Sums of squares for a spin-½ chain with XXZ, ZXX, XYY, YYX and YIY terms

Each site n ∈ ℤ has a spin ½, with Pauli matrices Xₙ, Yₙ, Zₙ, and

H = Σₙ [XₙXₙ₊₁Zₙ₊₂ + ZₙXₙ₊₁Xₙ₊₂ − 1.5 (XₙYₙ₊₁Yₙ₊₂ + YₙYₙ₊₁Xₙ₊₂) + YₙYₙ₊₂].

Bound the ground-state energy per site, e, by writing H as a constant plus squares.

Bounds are rounded outwards (lower ones down, upper ones up), but values after ≈ are rounded to the nearest. Gaps come from the printed numbers.

Term by term, e ≥ −6. Anticommuting terms do better, with a term shared among its translates where that helps: ((1/3)X₁X₂Z₃ + (1/3)X₂X₃Z₄ + (1/3)X₃X₄Z₅)² = 1/3, (−0.75X₁Y₂Y₃ + Y₁Y₃ + Z₃X₄X₅ − 0.75X₃Y₄Y₅)² = 3.125 and (−0.5Y₁Y₂X₃ − 0.5Y₂Y₃X₄ − 0.5Y₃Y₄X₅)² = 0.75, so e ≥ −√(1/3) − √3.125 − √0.75 ≥ −3.212.

A square A†A has a nonnegative mean, and a Pauli string's lies in [−1, 1]. Write ≃ for equality once summed over translates.
A = 5 − 3Y₁Y₂X₃ − 3Y₂Y₃X₄ − 3Y₃Y₄X₅ has A†A = 52 − 30Y₁Y₂X₃ − 30Y₂Y₃X₄ − 30Y₃Y₄X₅ ≃ 52 − 90Y₁Y₂X₃.
B = 5 − 3X₁Y₂Y₃ − 3X₂Y₃Y₄ − 3X₃Y₄Y₅ has B†B = 52 − 30X₁Y₂Y₃ − 30X₂Y₃Y₄ − 30X₃Y₄Y₅ ≃ 52 − 90X₁Y₂Y₃.
C = 1 + Y₁Y₃ + X₁X₂Z₃ + Z₁X₂X₃ has C†C = 4 + 4Y₁Y₃ + 4X₁X₂Z₃ + 4Z₁X₂X₃.
The summand of H is then ≃ (1/60) A†A + (1/60) B†B + (1/4) C†C − 41/15, so e ≥ −41/15 ≈ −2.7333.

Matrix-product states of bond dimension χ give e ≤ −2.000 (χ = 2), −2.139 (χ = 4), −2.163 (χ = 8) and −2.164 (χ = 16 to 32). From its unrounded means, the best has ⟨A†A⟩ = 9.7, ⟨B†B⟩ = 9.7 and ⟨C†C⟩ = 0.98. With their weights these contribute 0.162 + 0.162 + 0.245 = 0.569, which up to rounding is its excess over −41/15. The best product state found has −1.457, which puts the correlation energy at about 0.707. Gaps to −2.164 below are fractions of that.

A semidefinite program finds the best squares built from all strings, of limited length, in a window of sites, with leftover terms of H bounded by their size:

most factors | most sites spanned | window | strings | e ≥ | gap | time
1 | 1 | 4 | 13 | −6 | 543% | 0.01 s
1 | 1 | 12 | 37 | −6 | 543% | 0.02 s
2 | 2 | 4 | 40 | −3.293 | 160% | 0.02 s
2 | 2 | 10 | 112 | −3.169 | 142% | 0.3 s
2 | 3 | 6 | 100 | −2.477 | 44% | 0.2 s
3 | 3 | 4 | 112 | −2.667 | 71% | 0.1 s
3 | 3 | 6 | 208 | −2.326 | 23% | 2 s
2 | 3 | 10 | 184 | −2.438 | 39% | 2 s

So −2.326 ≤ e ≤ −2.164. The lower bound comes from the row (3, 3, 6), by a separate certificate that is not printed. The row (2, 3, 6) falls from −2.477 to −2.586 when the squares may not use XₙXₙ₊₂ anywhere, −2.584 without Yₙ, −2.561 without XₙYₙ₊₁, −2.561 without YₙXₙ₊₁, −2.509 without ZₙYₙ₊₁, −2.509 without YₙZₙ₊₁, −2.508 without Xₙ and −2.501 without YₙYₙ₊₁. Other strings, which it uses no more than these, were not tested.

uncertified mean | best row's optimum | trial state
XₙXₙ₊₁Zₙ₊₂ | −0.357 | −0.356
ZₙXₙ₊₁Xₙ₊₂ | −0.357 | −0.356
XₙYₙ₊₁Yₙ₊₂ | 0.508 | 0.470
YₙYₙ₊₁Xₙ₊₂ | 0.508 | 0.470
YₙYₙ₊₂ | −0.089 | −0.043